Where Temple's bound loses for ¹Σ⁺, ³Σ⁺ and ³Π in CH₃⁷⁺ (line with spacings R, 2R and R, R = 1 bohr)

Two electrons move in the continuum around fixed nuclei: C, H(1), H(2) and H(3) lie on a line in that order, with spacings R, 2R and R, where R = 1. In atomic units Ĥ = h₁ + h₂ + 1/r₁₂, with h = −∇²/2 − 6/r_C − 1/r_H(1) − 1/r_H(2) − 1/r_H(3). Energies omit the nuclear repulsion, 1/1 + 6/1 + 1/2 + 1/3 + 6/3 + 6/4 ≈ 11.333. The point group is C∞v, of whose rotations about the z axis only multiples of 45° are used to sort the states. In each of the sectors ¹Σ⁺ (totally symmetric), ³Σ⁺ and ³Π (transforming like x), the levels are E₀ ≤ E₁ ≤ …, with each multiplet counted once. How is a trial function's residual spread over kinetic energy, and what does weighting it gain?

Bounds are rounded outwards (lower ones and ρ down, upper ones up), and gaps and percentages come from the printed numbers. Gaps, w and w·m are rounded up, and shares of ‖r‖² down.

Certified lower bounds on the levels of h include −19.620 (1σ), −6.762 (2σ), −5.957 (1π), −5.665 (3σ), −4.046 (4σ), −3.449 (2π) and −2.984 (3π). Their sums bound the levels of Ĥ, as the repulsion is positive. Bazley's projection, 1/r₁₂ ≥ (Q r₁₂ Q)⁻¹ with Q spanned by the pairs of 42 orbitals, restores part of it:

sector | some low configurations without repulsion | Bazley's E₀ ≥ | Bazley's E₁ ≥
¹Σ⁺ | (1σ)² −39.240, 1σ 2σ −26.382, 1σ 3σ −25.285 | −35.883 | −25.059
³Σ⁺ | 1σ 2σ −26.382, 1σ 3σ −25.285, 1σ 4σ −23.666 | −25.196 | −24.102
³Π | 1σ 1π −25.577, 1σ 2π −23.069, 1σ 3π −22.604 | −24.276 | −22.404

For a normalized ψ of K symmetrized correlated Gaussians, λ = ⟨Ĥ⟩ is an upper bound and r = (Ĥ − λ)ψ is the residual. If λ < ρ ≤ E₁, then (Ĥ − E₀)(Ĥ − ρ) ≥ 0, which gives Temple's E₀ ≥ λ − ‖r‖²/(ρ − λ). Even with half its kinetic energy, h is certified to stay above −42. So with T the electrons' kinetic energy and any s > 0, Ĥ + c ≥ (T + s)/2 for c = 84 + s/2. Dividing the product by Ĥ + c discounts the residual's short wavelengths, and gives the weighted bound E₀ ≥ λ − μ(ρ + c)/(ρ − λ) for a certified μ ≥ 2⟨r|(T + s)⁻¹|r⟩. Both norms are rounded up far enough to cover the rounding of λ.

Both norms come from m(t) = ⟨r|exp(−tT)|r⟩, in which kinetic energies above about 1/t are damped: ‖r‖² = m(0), and μ must be at least 2∫exp(−st)m(t)dt over t > 0. That integrand is convex, so trapezoids overestimate it, and any μ ≥ Σ w·m will do. The weight w is exp(−st) times the lengths of the intervals beside t, with 2/s for the unbounded one. Each sector's first table has m for several bases, and that sum for the largest, all rounded up. Its second compares some smaller bases' gaps with their error, estimated by the height δ of their λ above the best one.

¹Σ⁺ has ρ = −25.059, s = 20 and c = 94:

t | m, K = 8 | m, K = 32 | m, K = 128 | w | w·m
0 | 146 | 28.6 | 6.14 | 5.00×10⁻⁸ | 3.07×10⁻⁷
5×10⁻⁸ | not computed | not computed | 0.856 | 2.00×10⁻⁷ | 1.72×10⁻⁷
2×10⁻⁷ | not computed | not computed | 0.143 | 9.50×10⁻⁷ | 1.36×10⁻⁷
1×10⁻⁶ | not computed | 5.04 | 0.0244 | 4.80×10⁻⁶ | 1.18×10⁻⁷
5×10⁻⁶ | not computed | 1.29 | 0.00570 | 1.90×10⁻⁵ | 1.09×10⁻⁷
2×10⁻⁵ | 37.2 | 0.498 | 0.00197 | 9.50×10⁻⁵ | 1.88×10⁻⁷
0.0001 | 12.3 | 0.139 | 0.000568 | 0.000480 | 2.73×10⁻⁷
0.0005 | 4.32 | 0.0277 | 0.000161 | 0.00189 | 3.05×10⁻⁷
0.002 | 1.46 | 0.00748 | 4.36×10⁻⁵ | 0.00913 | 3.99×10⁻⁷
0.01 | 0.223 | 0.00124 | 4.89×10⁻⁶ | 0.0393 | 1.93×10⁻⁷
0.05 | 0.0196 | 0.000110 | 2.57×10⁻⁷ | 0.0516 | 1.33×10⁻⁸

The sum is at most 2.22×10⁻⁶. With μ = 2.22×10⁻⁶ and λ = −35.5797996 the gap is 2.22×10⁻⁶·68.941/10.5207996 ≤ 0.0000146, against Temple's 6.14/10.5207996 ≤ 0.584. So E₀ ∈ [−35.5798142, −35.5797996].

K | λ | δ | ‖r‖² | μ | Temple gap/δ | weighted gap/δ
2 | −34.820 | 0.760 | 632 | 1.63 | 85 | 15
4 | −35.393 | 0.187 | 434 | 0.432 | 225 | 15
8 | −35.562 | 0.0178 | 146 | 0.0437 | 781 | 16
16 | −35.5773 | 0.00250 | 91.9 | 0.00641 | 3495 | 17
32 | −35.57966 | 0.000140 | 28.6 | 0.000368 | 19418 | 17

³Σ⁺ has ρ = −24.102, s = 20 and c = 94:

t | m, K = 16 | m, K = 64 | m, K = 256 | w | w·m
0 | 87.7 | 21.6 | 5.40 | 2.00×10⁻⁷ | 1.08×10⁻⁶
2×10⁻⁷ | not computed | not computed | 0.393 | 1.00×10⁻⁶ | 3.93×10⁻⁷
1×10⁻⁶ | not computed | 5.82 | 0.0587 | 4.80×10⁻⁶ | 2.82×10⁻⁷
5×10⁻⁶ | not computed | 1.51 | 0.0122 | 1.90×10⁻⁵ | 2.32×10⁻⁷
2×10⁻⁵ | 24.4 | 0.520 | 0.00393 | 9.50×10⁻⁵ | 3.74×10⁻⁷
0.0001 | 9.05 | 0.167 | 0.00128 | 0.000480 | 6.15×10⁻⁷
0.0005 | 2.97 | 0.0411 | 0.000499 | 0.00189 | 9.44×10⁻⁷
0.002 | 0.905 | 0.0115 | 0.000209 | 0.00913 | 1.91×10⁻⁶
0.01 | 0.217 | 0.00235 | 5.36×10⁻⁵ | 0.0393 | 2.11×10⁻⁶
0.05 | 0.0254 | 0.000339 | 7.19×10⁻⁶ | 0.0516 | 3.72×10⁻⁷

The sum is at most 8.32×10⁻⁶. With μ = 8.32×10⁻⁶ and λ = −25.150613 the gap is 8.32×10⁻⁶·69.898/1.048613 ≤ 0.000555, against Temple's 5.40/1.048613 ≤ 5.15. So E₀ ∈ [−25.151168, −25.150613].

K | λ | δ | ‖r‖² | μ | Temple gap/δ | weighted gap/δ
2 | −24.396 | 0.755 | 392 | 1.21 | 1766 | 381
4 | −24.872 | 0.279 | 185 | 0.182 | 861 | 59
8 | −25.054 | 0.0966 | 202 | 0.164 | 2197 | 125
16 | −25.131 | 0.0196 | 87.7 | 0.0322 | 4348 | 112

³Π has ρ = −22.404, s = 20 and c = 94 (its Gaussians also reach ³Φ, which Bazley's bound puts above −21.500):

t | m, K = 8 | m, K = 32 | m, K = 128 | w | w·m
0 | 146 | 26.1 | 7.79 | 1.00×10⁻⁶ | 7.79×10⁻⁶
1×10⁻⁶ | not computed | not computed | 0.283 | 5.00×10⁻⁶ | 1.42×10⁻⁶
5×10⁻⁶ | not computed | 2.57 | 0.0796 | 1.90×10⁻⁵ | 1.52×10⁻⁶
2×10⁻⁵ | 70.5 | 0.770 | 0.0315 | 9.50×10⁻⁵ | 3.00×10⁻⁶
0.0001 | 25.8 | 0.254 | 0.0129 | 0.000480 | 6.20×10⁻⁶
0.0005 | 4.71 | 0.0715 | 0.00449 | 0.00189 | 8.49×10⁻⁶
0.002 | 1.32 | 0.0208 | 0.00141 | 0.00913 | 1.29×10⁻⁵
0.01 | 0.307 | 0.00474 | 0.000261 | 0.0393 | 1.03×10⁻⁵
0.05 | 0.0499 | 0.000849 | 3.27×10⁻⁵ | 0.0516 | 1.69×10⁻⁶

The sum is at most 5.34×10⁻⁵. With μ = 5.34×10⁻⁵ and λ = −24.22711 the gap is 5.34×10⁻⁵·71.596/1.82311 ≤ 0.00210, against Temple's 7.79/1.82311 ≤ 4.28. So E₀ ∈ [−24.22921, −24.22711].

K | λ | δ | ‖r‖² | μ | Temple gap/δ | weighted gap/δ
2 | −23.465 | 0.762 | 365 | 1.25 | 451 | 111
4 | −24.032 | 0.195 | 264 | 0.349 | 832 | 79
8 | −24.197 | 0.0301 | 146 | 0.0578 | 2705 | 77

At most 2.72 m(t) of ‖r‖² can lie at kinetic energies T < 1/t, so the rest lies higher. That share is shown for the largest basis, using a lower bound on its ‖r‖². The table also gives the factors by which the error and the two norms fall as K grows, and the enclosure's width relative to the ionization energy (the ion's ground energy, from a separate trial function, less this level's upper bound: −19.586 + 35.579 = 15.993 for ¹Σ⁺, −19.586 + 25.150 = 5.564 for ³Σ⁺, −19.586 + 24.227 = 4.641 for ³Π).

sector | share of ‖r‖² | K | δ falls by | μ by | ‖r‖² by | width | seconds for the largest basis
¹Σ⁺ | 1 − 2.72·0.143/6.12 ≥ 93% at T > 5000000 | 8 → 32 | 127 | 119 | 5.1 | 0.000091% | 21
³Σ⁺ | 1 − 2.72·0.393/5.38 ≥ 80% at T > 5000000 | 4 → 16 | 14 | 5.7 | 2.1 | 0.010% | 63
³Π | 1 − 2.72·0.283/7.76 ≥ 90% at T > 1000000 | 2 → 8 | 25 | 22 | 2.5 | 0.045% | 36